A donor in a parabolic dot

The confinement has ω_x = 0.1, ω_y = 0.25 and ω_z = 0.5. In effective atomic units and without spin, H = ½p² + 0.005x² + 0.03125y² + 0.125z² − 1/r. Enclose E, the lowest level with odd parity under x → −x, odd parity under y → −y and odd parity under z → −z, in the 3D continuum.

Bounds, including intermediate ones, are rounded outwards (lower ones down, upper ones up). Gaps and percentages come from the printed numbers.

Expanded, H = H₀ − 1/r with H₀ = ½p² + 0.005x² + 0.03125y² + 0.125z². Its normal modes have Ω = 0.1 along x, with one quantum of 0.1 for the odd parity; Ω = 0.25 along y, with one quantum of 0.25 for the odd parity; Ω = 0.5 along z, with one quantum of 0.5 for the odd parity. So its spectrum in the sector starts at E₀ = 1.275.

Dropping the harmonic terms leaves the Coulomb level n = 4, so E ≥ −1/32. Giving 0.1p² to the attraction puts its level n = 4 at −0.03125/0.2. Then H₀ − 0.1p² starts at 1.275·√0.8 ≥ 1.1403. Together, E ≥ 0.9840. From above, the trial function r³ e^(−λr) with nℓ, abs(m) = 4f, 2 has ⟨H⟩ = 0.5λ² − 0.25λ + 1.209375/λ², and λ = 1.3 gives E ≤ 1.2357.

To prove E ≥ ε, show that H − ε has no negative eigenvalue. For a share t of the kinetic energy, write H − ε = [t(p² + λ²)/2 − 1/r] + W. The bracket is diagonal in the Sturmians, which are Coulomb functions with the common exponent λ and ⟨1/r⟩ = 1. Its entries are tλn − 1, with n = radial nodes + ℓ + 1, so only the first few are negative. If W ≥ 0, then W ≥ WP(PWP)⁻¹PW for any projector P (Aronszajn), and with P on a few Sturmians that leaves a finite matrix. For one function φ, with w = ⟨s, Wφ⟩ on each Sturmian s, the determinant changes sign, so that one negative eigenvalue is lifted, if ⟨φ, Wφ⟩ + Σw²/(tλn − 1) < 0. Sturmians left out of a table have w = 0.

Take t = 0.15, λ = 1.5 and ε = 1.006. Then H₀ − 0.075p² starts at 1.275·√0.85 ≥ 1.1754. That is at least ε + tλ²/2 = 1.17475, so W ≥ 0. For the single Sturmian φ with nℓ, abs(m) = 4f, 2,
  Wφ = [5.1/r − 2.131 + 0.005x² + 0.03125y² + 0.125z²]φ.
The table has each operator's element between s and φ at λ = 1. By scaling, w is their sum with the weights −2.131/1.5 ≈ −1.42067, 0.005/1.5³ ≈ 0.00148148, 0.03125/1.5³ ≈ 0.00925926 and 0.125/1.5³ ≈ 0.0370370, plus 5.1 for s = φ.
s (nℓ, abs(m)) | overlap | x² | y² | z² | w | tλn − 1 | w²/(tλn − 1)
4f, 2 | 4 | 30 | 30 | 30 | 0.8507 | −0.1 | −7.237
5f, 2 | −√2 | −45√2/2 | −45√2/2 | −45√2/2 | 0.4889 | 0.125 | 1.912
6f, 2 | 0 | 15 | 15 | 15 | 0.7167 | 0.35 | 1.468
6h, 4 | 0 | 6√15 | −6√15 | 0 | −0.1807 | 0.35 | 0.09329
6h, 2 | 0 | −6√5 | −6√5 | 12√5 | 0.8497 | 0.35 | 2.063
7f, 2 | 0 | −√30/2 | −√30/2 | −√30/2 | −0.1308 | 0.575 | 0.02975
7h, 4 | 0 | −3√5 | 3√5 | 0 | 0.05217 | 0.575 | 0.0047
7h, 2 | 0 | √15 | √15 | −2√15 | −0.2453 | 0.575 | 0.1046
The last column and ⟨φ, Wφ⟩ = 0.8507 add up to −0.71 < 0. That lifts the bracket's only negative entry, so E ≥ 1.006.

Now P takes all Sturmians with n ≤ N. The upper bound is Rayleigh–Ritz's in the same shells, with its own λ, and both are checked in interval arithmetic.
N | functions | λ | t | lower | upper | gap/binding | seconds, given λ
4 | 1 | 1.5 | 0.15 | 1.006 | 1.24 | 0.95 | 0.01
5 | 2 | 1.9 | 0.108 | 1.009 | 1.19 | 0.73 | 0.02
6 | 5 | 1.6 | 0.131 | 1.0205 | 1.078 | 0.23 | 0.01
8 | 14 | 1.6 | 0.1286 | 1.0254 | 1.040 | 0.059 | 0.03
10 | 30 | 2 | 0.0933 | 1.02720 | 1.0312 | 0.016 | 0.03
13 | 70 | 2 | 0.09306 | 1.02809 | 1.02861 | 0.0021 | 0.06
17 | 168 | 2 | 0.09302 | 1.0281936 | 1.028212 | 7.5e-5 | 0.2
23 | 440 | 3 | 0.04796 | 1.02819763 | 1.02819854 | 3.7e-6 | 3
The binding energy obeys 0.24680146 ≤ E₀ − E ≤ 0.24680237, and relative gaps use its lower end. The earlier lower bounds fall short of the best upper one by 429% (free atom), 18% (shared kinetic energy) and 9.0% (one-function projection). For a host like GaN (mass 0.22, permittivity 9.5) the energy unit is 66.3 meV, so this level lies about 16.4 meV below E₀.

Keeping only the lowest angular momenta, at N = 17 and the same λ, with t searched afresh:
max ℓ | its weight in ψ at N = 23 (uncertified) | lower | upper
3 | 0.7619 | 1.009 | 1.18
5 | 0.1955 | 1.0239 | 1.062
7 | 0.0358 | 1.0271 | 1.0363
9 | 0.0058 | 1.02799 | 1.0300
11 | 9.0e-4 | 1.028159 | 1.02855

The best Ritz function's moments (uncertified), with the first trial's in brackets, are ⟨1/r⟩ ≈ 0.264 (0.325), ⟨x²⟩ ≈ 10.1 (4.44), ⟨y²⟩ ≈ 5.37 (4.44) and ⟨z²⟩ ≈ 2.90 (4.44).

Other levels, bounded the same way:
sector | level | lower | upper | level − E ≥ | ≤
even in x, even in y, even in z | 1 | −0.38385 | −0.38377 | −1.41205 | −1.41196
even in x, even in y, odd in z | 1 | 0.45856 | 0.45859 | −0.56964 | −0.56960
odd in x, even in y, even in z | 1 | 0.17338 | 0.17342 | −0.85482 | −0.85477

Varying a factor on the confining frequencies:
factor | E₀ | binding at least | at most
0.3 | 0.3825 | 0.14288 | 0.14289
0.7 | 0.8925 | 0.20927 | 0.20928
1 | 1.275 | 0.24680 | 0.24681
1.4 | 1.785 | 0.28890 | 0.28891